Ground state of 4 logarithmic charges on the interval (−1, 3) beside 3 fixed charges

4 classical unit charges move on the interval (−1, 3), with the pair energy −ln|x − x′|. Each also has the energy U(x) = −3 ln|x + 1| − (1/2) ln|x| − 3 ln|x − 3|, from a charge 3 fixed at −1, a charge 1/2 fixed at 0 and a charge 3 fixed at 3. Find the lowest energy E₀, and how many charges lie on each side of 0.

Bounds, including the cost of any other n, are rounded outwards (lower ones down, upper ones up). Gaps come from the printed bounds.

With the order fixed, and the number n of charges left of 0, every term is convex, so the energy lies above its tangent plane and a stationary point is that sector's minimum. Following Stieltjes, let y = Π(x − x_i). The force on x_i from the other mobile charges is y″/(2y′), and must equal U′ = −3/(x + 1) − (1/2)/x − 3/(x − 3). So (x³ − 2x² − 3x)y″ + (13x² − 14x − 3)y′ vanishes at all 4 zeros of y, and is a multiple of y. The leading power fixes the factor as 64x + λ, with λ still free.

Moving 64xy to the left leaves a tridiagonal eigenvalue problem for λ:
1 ↦ −64x
x ↦ −51x² − 14x − 3
x² ↦ −36x³ − 32x² − 12x
x³ ↦ −19x⁴ − 54x³ − 27x²
x⁴ ↦ −80x⁴ − 48x³
The leading minors of λ minus this matrix, by the three-term recursion, are
λ
λ² + 14λ − 192
λ³ + 46λ² − 356λ − 6144
λ⁴ + 100λ³ + 1156λ² − 38976λ − 145152
λ⁵ + 180λ⁴ + 8244λ³ + 11552λ² − 2938560λ − 6008832

The last has 5 real roots. Each gives a y with a different n, as isolating its zeros in interval arithmetic shows, so every sector is covered. Σx and E use the unrounded zeros.
λ | Σx | zeros | n | E, at least
−105.066 | −1.319 | −0.672, −0.418, −0.19, −0.039 | 4 | 1.2994
−62.083 | 0.943 | −0.589, −0.288, −0.062, 1.883 | 3 | −7.4477
−27.269 | 2.775 | −0.474, −0.121, 1.282, 2.089 | 2 | −12.4821
−2.051 | 4.103 | −0.316, 0.74, 1.491, 2.188 | 1 | −14.542015
16.468 | 5.077 | 0.299, 0.928, 1.604, 2.246 | 0 | −14.3879
Each sector attains its E, so −14.542015 ≤ E₀ ≤ −14.542014, with n = 1. Any other n costs at least 0.15 more. For n = 1, y ≈ x⁴ − 4.103x³ + 4.587x² − 0.5215x − 0.7626.

Cluster bounds, for comparison. Averaging over all subsets of m charges, E is 12/(m(m − 1)) times the mean energy of a subset in the weaker field tU, with t = (m − 1)/3. The same equation gives a subset's minimum. The last column is the gap per pair, relative to the unit coupling.
m | t | best positions | minimum | factor | lower bound | gap
2 | 1/3 | 0.472, 2.044 | −2.82860 | 6 | −16.972 | 40%
3 | 2/3 | 0.357, 1.264, 2.177 | −7.61837 | 2 | −15.237 | 12%